Temple's inequality for a lattice exciton on an open chain of three sites

The bonds ⟨ij⟩ are 1–2, 2–3. An electron hops with amplitude −t and a hole with −t′. They have energy U on the same site and V on bonded sites. Enclose the lowest eigenvalue E₀ for
  (a) t = 2; t′ = 2; U = −2; V = −1
  (b) t = 1; t′ = 1; U = −2; V = −1
  (c) t = 1; t′ = 2; U = −8; V = −1

Bounds on energies and overlaps are rounded outwards (lower ones down, upper ones up). Percentages come from the rounded numbers as printed.

(a) Let ψ depend on the particles' sites, in the order named. No off-diagonal element is positive, so by Perron–Frobenius some ground state is nonnegative and has every symmetry. Up to the site permutation (1 3), the amplitudes (with their weights) are ψ₁ on [1,1] (2), ψ₂ on [1,2] (2), ψ₃ on [1,3] (2), ψ₄ on [2,1] (2), ψ₅ on [2,2] (1). The weight w counts the configurations that share an amplitude. H is symmetric for the squared norm Σ wψ², and ⟨H⟩ = Σ wψ(Hψ)/Σ wψ². On the amplitudes, H acts as
  (Hψ)₁ = −2ψ₁ − 2ψ₂ − 2ψ₄
  (Hψ)₂ = −2ψ₁ − ψ₂ − 2ψ₃ − 2ψ₅
  (Hψ)₃ = −2ψ₂ − 2ψ₄
  (Hψ)₄ = −2ψ₁ − 2ψ₃ − ψ₄ − 2ψ₅
  (Hψ)₅ = −4ψ₂ − 4ψ₄ − 2ψ₅

Delete row and column 5. What is left maps (5, 4, 3, 4) to (−26, −20, −16, −20), so none of its levels is below the smallest entry-by-entry ratio of the second vector to the first (Barta). By interlacing, the second level of these equations is at least β = −16/3. Then ⟨(H − E₀)(H − β)⟩ ≥ 0 gives E₀ ≥ ⟨H⟩ − σ²/(β − ⟨H⟩), for a state of variance σ² with ⟨H⟩ < β (Temple), while E₀ ≤ ⟨H⟩.

ψ = (2, 2, 1, 2, 3) has Hψ = (−12, −14, −8, −14, −22), and
  ⟨ψ|ψ⟩ = 8 + 8 + 2 + 8 + 9 = 35
  ⟨ψ|Hψ⟩ = −48 − 56 − 16 − 56 − 66 = −242
  ⟨Hψ|Hψ⟩ = 288 + 392 + 128 + 392 + 484 = 1684
So ⟨H⟩ = −242/35 ≤ −6.9142 and σ² = 1684/35 − (242/35)² ≈ 0.3069. In terms of the three sums, Temple's bound is (β⟨ψ|Hψ⟩ − ⟨Hψ|Hψ⟩)/(β⟨ψ|ψ⟩ − ⟨ψ|Hψ⟩), so E₀ ≥ [−(16/3)·(−242) − 1684]/[−(16/3)·35 + 242] = −590/83 ≥ −7.1085.

ψ = (4, 5, 3, 5, 8) has Hψ = (−28, −35, −20, −35, −56), and
  ⟨ψ|ψ⟩ = 32 + 50 + 18 + 50 + 64 = 214
  ⟨ψ|Hψ⟩ = −224 − 350 − 120 − 350 − 448 = −1492
  ⟨Hψ|Hψ⟩ = 1568 + 2450 + 800 + 2450 + 3136 = 10404
So ⟨H⟩ = −1492/214 = −746/107 ≤ −6.9719 and σ² = 10404/214 − (1492/214)² ≈ 0.0086. Then E₀ ≥ [−(16/3)·(−1492) − 10404]/[−(16/3)·214 + 1492] = −1835/263 ≥ −6.9772. This state's squared overlap with the ground state is at least (β − ⟨H⟩)/(β − E₀) (Eckart), and so by the lower bound at least 0.996.

Hence −6.9772 ≤ E₀ ≤ −6.9719, a gap of 0.11% of the trial energy's depth below the best unsymmetrized configuration (at −2). Numerically (uncertified) E₀ ≈ −6.97316, so the lower bound has 76% of the slack.

(b) Now
  (Hψ)₁ = −2ψ₁ − ψ₂ − ψ₄
  (Hψ)₂ = −ψ₁ − ψ₂ − ψ₃ − ψ₅
  (Hψ)₃ = −ψ₂ − ψ₄
  (Hψ)₄ = −ψ₁ − ψ₃ − ψ₄ − ψ₅
  (Hψ)₅ = −2ψ₂ − 2ψ₄ − 2ψ₅

Delete row and column 5. What is left maps (5, 3, 2, 3) to (−16, −10, −6, −10), so β = −10/3.

ψ = (2, 2, 1, 2, 4) has Hψ = (−8, −9, −4, −9, −16), and
  ⟨ψ|ψ⟩ = 8 + 8 + 2 + 8 + 16 = 42
  ⟨ψ|Hψ⟩ = −32 − 36 − 8 − 36 − 64 = −176
  ⟨Hψ|Hψ⟩ = 128 + 162 + 32 + 162 + 256 = 740
So ⟨H⟩ = −176/42 = −88/21 ≤ −4.1904 and σ² = 740/42 − (176/42)² ≈ 0.0590. Then E₀ ≥ [−(10/3)·(−176) − 740]/[−(10/3)·42 + 176] = −115/27 ≥ −4.2593.

ψ = (8, 9, 4, 9, 16) has Hψ = (−34, −37, −18, −37, −68), and
  ⟨ψ|ψ⟩ = 128 + 162 + 32 + 162 + 256 = 740
  ⟨ψ|Hψ⟩ = −544 − 666 − 144 − 666 − 1088 = −3108
  ⟨Hψ|Hψ⟩ = 2312 + 2738 + 648 + 2738 + 4624 = 13060
So ⟨H⟩ = −3108/740 = −21/5 = −4.2 and σ² = 13060/740 − (3108/740)² ≈ 0.0086. Then E₀ ≥ [−(10/3)·(−3108) − 13060]/[−(10/3)·740 + 3108] = −2025/481 ≥ −4.2100. This state's squared overlap with the ground state is at least 0.988.

Hence −4.2100 ≤ E₀ ≤ −4.2, a gap of 0.45% of the trial energy's depth below the best unsymmetrized configuration (at −2). Numerically E₀ ≈ −4.20147, so the lower bound has 85% of the slack.

(c) Now
  (Hψ)₁ = −8ψ₁ − 2ψ₂ − ψ₄
  (Hψ)₂ = −2ψ₁ − ψ₂ − 2ψ₃ − ψ₅
  (Hψ)₃ = −2ψ₂ − ψ₄
  (Hψ)₄ = −ψ₁ − ψ₃ − ψ₄ − 2ψ₅
  (Hψ)₅ = −2ψ₂ − 4ψ₄ − 8ψ₅

Delete row and column 5. What is left maps (3, 1, 1, 1) to (−27, −9, −3, −5), so β = −9.

ψ = (2, 1, 0, 1, 4) has Hψ = (−19, −9, −3, −11, −38), and
  ⟨ψ|ψ⟩ = 8 + 2 + 2 + 16 = 28
  ⟨ψ|Hψ⟩ = −76 − 18 − 22 − 152 = −268
  ⟨Hψ|Hψ⟩ = 722 + 162 + 18 + 242 + 1444 = 2588
So ⟨H⟩ = −268/28 = −67/7 ≤ −9.5714 and σ² = 2588/28 − (268/28)² ≈ 0.8163. Then E₀ ≥ [−9·(−268) − 2588]/[−9·28 + 268] = −11.

ψ = (6, 3, 1, 4, 13) has Hψ = (−58, −30, −10, −37, −126), and
  ⟨ψ|ψ⟩ = 72 + 18 + 2 + 32 + 169 = 293
  ⟨ψ|Hψ⟩ = −696 − 180 − 20 − 296 − 1638 = −2830
  ⟨Hψ|Hψ⟩ = 6728 + 1800 + 200 + 2738 + 15876 = 27342
So ⟨H⟩ = −2830/293 ≤ −9.6587 and σ² = 27342/293 − (2830/293)² ≈ 0.0269. Then E₀ ≥ [−9·(−2830) − 27342]/[−9·293 + 2830] = −1872/193 ≥ −9.6995. This state's squared overlap with the ground state is at least 0.941.

Hence −9.6995 ≤ E₀ ≤ −9.6587, a gap of 2.5% of the trial energy's depth below the best unsymmetrized configuration (at −8). Numerically E₀ ≈ −9.6618, so the lower bound has 92% of the slack.